The ground-state spin of Fe₄Ni₃ as a 7-site fragment of the triangular lattice

Sites 1, 2, 4, 6 are Fe³⁺ (s = 5/2); sites 3, 5, 7 are Ni²⁺ (s = 1). H = Σ J Sᵢ·Sⱼ over 10 bonds (model values, cm⁻¹):
J = 40 on 1–3, 2–3, 3–4, 4–5, 5–6, 6–7
J = 20 on 1–2, 4–6
J = 10 on 3–5, 5–7
Without diagonalizing, which total spin from 0 to 13 has the least energy E(S)? M is the total Sᶻ.

Bounds are rounded outwards (lower ones down, upper ones up) unless marked “about”. Differences and the percentage come from the printed bounds.

Lieb–Mattis fails on the loop 1–2–3–1, with its 3 antiferromagnetic bonds. A best collinear state turns 2, 3, 6 down and frustrates 2–3, 4–5, 5–7, for an energy −870 + 2×210 = −450 and |M| = 1.

S(A) sums the spins on the sites A, and a ⊗ b → c gives the sizes of two spins and of their sum. In a coupled state Sᵢ acts as gᵢS(A) (projection theorem), with g = 1 at first. Joining A to B adds the energy K times the product S(A)·S(B), where K = Σ J gᵢgⱼ over the bonds between them:
  S₆ with S₇, 5/2 ⊗ 1 → 3/2: product (3.75 − 8.75 − 2)/2 = −3.5, K = 40, energy −140; g scales by (8.75 − 3.5)/3.75 = 7/5 and −2/5.
  S₁ with S₂, 5/2 ⊗ 5/2 → 1: product (2 − 8.75 − 8.75)/2 = −7.75, K = 20, energy −155; g scales by 1/2 and 1/2.
  S₅ with S(6,7), 1 ⊗ 3/2 → 3/2: product (3.75 − 2 − 3.75)/2 = −1, K = 40×(7/5) + 10×(−2/5) = 52, energy −52; g scales by (2 − 1)/3.75 = 4/15 and 11/15.
  S(1,2) with S₄, 1 ⊗ 5/2 → 7/2: product (15.75 − 2 − 8.75)/2 = 2.5, K = 0, energy 0; g scales by (2 + 2.5)/15.75 = 2/7 and 5/7.
  S(1,2,4) with S₃, 7/2 ⊗ 1 → 5/2: product (8.75 − 15.75 − 2)/2 = −4.5, K = 2×40×(1/7) + 40×(5/7) = 40, energy −180; g scales by (15.75 − 4.5)/8.75 = 9/7 and −2/7.
  S(1,2,3,4) with S(5,6,7), 5/2 ⊗ 3/2 → 1: product (2 − 8.75 − 3.75)/2 = −5.25, K = 10×(−2/7)×(4/15) + 40×(4/15)×(45/49) + 20×(45/49)×(77/75) = 4100/147, energy −1025/7.
So min E ≤ −140 − 155 − 52 − 180 − 1025/7 = −4714/7, with S = 1. A matrix-product state certifies E(1) ≤ −684.75. Any sector with a lower bound above that is out.

Split H − 84M into solvable pieces, whose minima add up to a lower bound. M′ is a piece's own M:
  4 S₁·S₂ − 20M′ is least at 5/2 ⊗ 5/2 → 4: 4×1.25 − 20×4 = −75
  2.5 S₃·S₄ is least at 1 ⊗ 5/2 → 3/2: 2.5×(−3.5) = −8.75
  21.5 S₆·S₇ is least at 5/2 ⊗ 1 → 3/2: 21.5×(−3.5) = −75.25
  24 S₃·S(1,2,4) is least at 1 ⊗ 15/2 → 13/2: 24×(−8.5) = −204
  3.5 S₄·S(3,5) − 5M′ is least at 5/2 ⊗ 2 → 1/2: 3.5×(−7) − 5×(1/2) = −27
  11.5 S₅·S(4,6) is least at 1 ⊗ 5 → 4: 11.5×(−6) = −69
  5 S₆·S(4,7) − 20M′ is least at 5/2 ⊗ 7/2 → 3: 5×(−6.25) − 20×3 = −91.25
  3.5 S₆·S(5,7) − 5M′ is least at 5/2 ⊗ 2 → 1/2: 3.5×(−7) − 5×(1/2) = −27
  8 S(1,2,3)² − 64M′ is least at spin 3: 8×12 − 64×3 = −96
  5 S(3,4,5)² − 15M′ is least at spin 1/2: 5×0.75 − 15×(1/2) = −3.75
  7.5 S(4,5,6)² − 44M′ is least at spin 2: 7.5×6 − 44×2 = −43
  5 S(5,6,7)² − 15M′ is least at spin 1/2: 5×0.75 − 15×(1/2) = −3.75
Bonds in several pieces get their full J: 16 + 4 = 20 on 1–2; 24 + 16 = 40 on 1–3; 24 + 10 + 3.5 + 2.5 = 40 on 3–4; 15 + 11.5 + 10 + 3.5 = 40 on 4–5, 5–6; 15 + 5 = 20 on 4–6; 21.5 + 10 + 5 + 3.5 = 40 on 6–7. The pieces' fields total 64 + 20 = 84 on 1, 2; 64 + 15 + 5 = 84 on 3; 44 + 20 + 15 + 5 = 84 on 4, 6; 44 + 2×15 + 2×5 = 84 on 5; 20 + 15 + 5 = 40 on 7. The field missing on single spins costs at most 44×1 = 44. Subtract the squares' s(s+1) terms, 429.75. The sum is −75 − 8.75 − 75.25 − 204 − 27 − 69 − 91.25 − 27 − 96 − 3.75 − 43 − 3.75 − 44 − 429.75 = −1197.5, so at M = S, E(S) ≥ −1197.5 + 84S. That reaches −684.75 at S ≈ 6.10, and excludes S ≥ 7.

A moment bound minimizes ⟨H⟩ requiring only ⟨O†O⟩ ≥ 0 for spin polynomials O of a given degree (at degree 3, scalars and vectors on connected sites), and that S² acts as S(S+1) in the moments used. Optimality adds two facts about a sector's lowest state: ⟨[H, Sᵢ·Sⱼ×Sₖ]⟩ = 0, and ⟨[O, [H, O]]⟩ ≥ 0 for O = Σ c Sᵢ·Sⱼ. Certified bounds on E(S) (costs are for S = 1), with a dash where one wasn't run:
S | multiplets | degree 1 (16 moments, <0.1 s) ≥ | degree 2 (167, <0.1 s) ≥ | + optimality (167, 0.2 s) ≥ | + degree 3 (584, 0.5 s) ≥ | trial ≤
0 | 117 | −768.79 | −675.90 | −675.69 | −668.82 | −668.81
1 | 330 | −813.20 | −687.86 | −687.43 | −684.84 | −684.75
2 | 486 | −827.38 | −686.55 | −685.90 | −682.85 | −682.69
3 | 567 | −826.40 | −671.81 | – | – | –
4 | 571 | −810.99 | −643.86 | – | – | –
5 | 510 | −781.56 | −602.63 | – | – | –
6 | 408 | −738.67 | −549.90 | – | – | –
The spins not listed are already excluded.

Degree 1 removes none; degree 2 removes S = 0 and 3 to 6; optimality removes none; degree 3 removes S = 2. E(1) is enclosed to 0.09 cm⁻¹ (0.013% of 684.75). So the ground state has S = 1, as the collinear state suggests. The lowest level of another spin lies between −682.85 + 684.75 = 1.9 and −682.69 + 684.84 = 2.15 cm⁻¹ higher. In H − hM, no higher spin crosses before h = 1.9 cm⁻¹, about 2.0 T at g = 2 (0.9337 cm⁻¹ per tesla).

Uncertified mean ⟨Sᶻᵢ⟩ at M = S = 1 in the last relaxation (trial state in brackets): 0.38 (0.38) on {1,2}, −0.49 (−0.49) on {3}, 1.38 (1.38) on {4}, −0.24 (−0.24) on {5}, −0.70 (−0.71) on {6}, 0.29 (0.29) on {7}. Over all sites they add up to M, apart from rounding.